Density-matrix conditions for borepin in the extended Hubbard model

The molecule is C₆H₇B, with the SMILES B1C=CC=CC=C1. Its seven heavy atoms, numbered in that order, have one π orbital each, and the seven bonds are 1–2–…–7 and 1–7. The Hamiltonian is H = −t Σ hᵢⱼ + Σ εᵢnᵢ + U Σ nᵢ↑nᵢ↓ + V Σ (nᵢ − zᵢ)(nⱼ − zⱼ), where hᵢⱼ = Σσ (c†ᵢσ cⱼσ + h.c.) hops along a bond. Here t = 1, U = 3 and V = 1 on the bonds, so energies are in units of t. The site energy εᵢ is 2.5 on boron 1, and 0 elsewhere. The core charge zᵢ is 0 on atom 1, and 1 elsewhere.

We bound E₀, the lowest energy of this finite lattice model with six π electrons and any spin, by minimizing ⟨H⟩ under conditions that every two-electron density matrix obeys. The dual solutions are verified in interval arithmetic.

Bounds are rounded outwards (lower ones down, upper ones up). Gaps, gains and their percentages come from the printed numbers.

The Hückel levels are −1.866, −1.247, −0.789, 0.445, 0.956, 1.802 and 3.199, so six free electrons close a shell below a gap of 1.234. The best determinant found gives E₀ ≤ −5.0743 and a Lanczos vector of spin 0 over 1225 determinants gives E₀ ≤ −5.6219, a correlation energy of 0.5476.

Averaged over spin rotations and the symmetry (2↔7, 3↔6, 4↔5), the one- and two-electron density matrices have 353 distinct entries, which fix ⟨H⟩ and are tied by ⟨Σnᵢ⟩ = 6 and ⟨c†c(Σnᵢ − 6)⟩ = 0. Condition D asks for ⟨A†A⟩ ≥ 0 for every combination A of products cc, which gives blocks of 28 singlet and 21 triplet pairs. Alone, it lets all 15 electron pairs take the ground state of two electrons with the one-body terms divided by 5, after the products of charges are expanded. That energy is at least −1.3077 for a singlet and −1.2885 for a triplet, so E₀ ≥ 5 + 15×(−1.3077) = −14.6155. This puts 3.76 electrons in one orbital.

Q does the same for c†c†, and G for c†c less a constant, with 49 charge and 49 spin operators. T1 and T2 ask for ⟨A†A + AA†⟩ ≥ 0 with A made of ccc or of c†cc, in which three-electron terms cancel; T2 has 343 spin-½ and 147 spin-3/2 operators. Symmetry splits the blocks further.

conditions | largest block | seconds | E₀ ≥ | gap/correlation energy
DQ | 16 | 0.3 | −6.868 | 228%
DG | 25 | 0.6 | −5.738 | 21%
DQG | 25 | 0.7 | −5.7224 | 18%
DQG + T1 | 56 | 1.7 | −5.6566 | 6.3%
DQG + T2 terms within a bond | 25 | 0.8 | −5.7224 | 18%
DQG + T2 terms on any two atoms | 67 | 1.3 | −5.6931 | 13%
DQG + T1 + T2 | 172 | 12 | −5.6350 | 2.4%

The optima found violate the missing conditions by these lowest eigenvalues, for A with a unit vector of coefficients over distinct products of spin orbitals.

optimum | Q (singlet, triplet) | G (charge, spin) | T1 (spin ½, 3/2) | T2 (spin ½, 3/2)
D | −1.8, −1.8 | −5.3, −7.5 | −2.0, −2.0 | −7.5, −7.5
DQ | imposed | −0.50, −0.18 | −0.26, −0.22 | −0.65, −0.24
DG | −0.036, ≈ 0 | imposed | −0.038, −0.014 | −0.046, −0.020
DQG | imposed | imposed | −0.016, −0.011 | −0.025, −0.016
DQG + T1 | imposed | imposed | imposed | −0.0037, −0.0029

A most violated T2 operator at the DQG optimum has 3%, 41% and 56% of its weight on one, two and three atoms. Of the 0.0874 that T1 and T2 gain together, T1 alone brings 75% and T2 within bonds 0%. Taking one block out of DQG lowers its unrounded bound by 1.072 for G's charge block, 0.129 for G's spin block, 0.062 for D's singlets, 0.016 for D's triplets and 0.015 for Q's singlets, and by under 0.001 for Q's triplets. Some of the uncertified optimal moments compare with the symmetry-averaged trial state's as follows.

moment | DQ | DQG | all five | trial state
⟨n₁⟩ | 0.476 | 0.446 | 0.432 | 0.429
⟨n₂⟩ | 0.847 | 0.867 | 0.871 | 0.872
⟨n₃⟩ | 0.963 | 0.966 | 0.965 | 0.966
⟨n₄⟩ | 0.952 | 0.944 | 0.947 | 0.948
⟨n₁↑n₁↓⟩ | 0.015 | 0.024 | 0.028 | 0.029
⟨n₂↑n₂↓⟩ | 0.069 | 0.115 | 0.123 | 0.124
⟨n₃↑n₃↓⟩ | 0.109 | 0.156 | 0.166 | 0.168
⟨n₄↑n₄↓⟩ | 0.102 | 0.144 | 0.156 | 0.158
⟨h₁₂⟩ | 0.940 | 0.958 | 0.953 | 0.953
⟨h₂₃⟩ | 1.012 | 1.330 | 1.358 | 1.365
⟨h₃₄⟩ | 0.934 | 1.128 | 1.122 | 1.122
⟨h₄₅⟩ | 0.955 | 1.290 | 1.316 | 1.323
⟨S₁·S₂⟩ | −0.120 | −0.114 | −0.105 | −0.103
⟨S₂·S₃⟩ | −0.247 | −0.290 | −0.285 | −0.285
⟨S₃·S₄⟩ | −0.232 | −0.219 | −0.198 | −0.195
⟨S₄·S₅⟩ | −0.239 | −0.279 | −0.273 | −0.272
natural occupation 2 | 1.688 | 1.909 | 1.916 | 1.921
natural occupation 3 | 1.676 | 1.872 | 1.884 | 1.891
natural occupation 4 | 0.314 | 0.120 | 0.113 | 0.107
natural occupation 5 | 0.309 | 0.089 | 0.080 | 0.076

As the electron number N varies, the first three rungs give these lower bounds.

N | best determinant | trial spin | E₀ ≤ | DQ | DG | DQG | last gap/correlation energy
4 | −4.935 | 0 | −5.226 | −5.796 | −5.346 | −5.315 | 31%
5 | −5.426 | 1/2 | −5.812 | −6.741 | −5.996 | −5.963 | 39%
6 | −5.0743 | 0 | −5.6219 | −6.868 | −5.738 | −5.7224 | 18%
7 | −3.001 | 1/2 | −3.467 | −5.337 | −3.819 | −3.724 | 55%
8 | −0.277 | 1 | −0.598 | −2.347 | −1.061 | −0.886 | 90%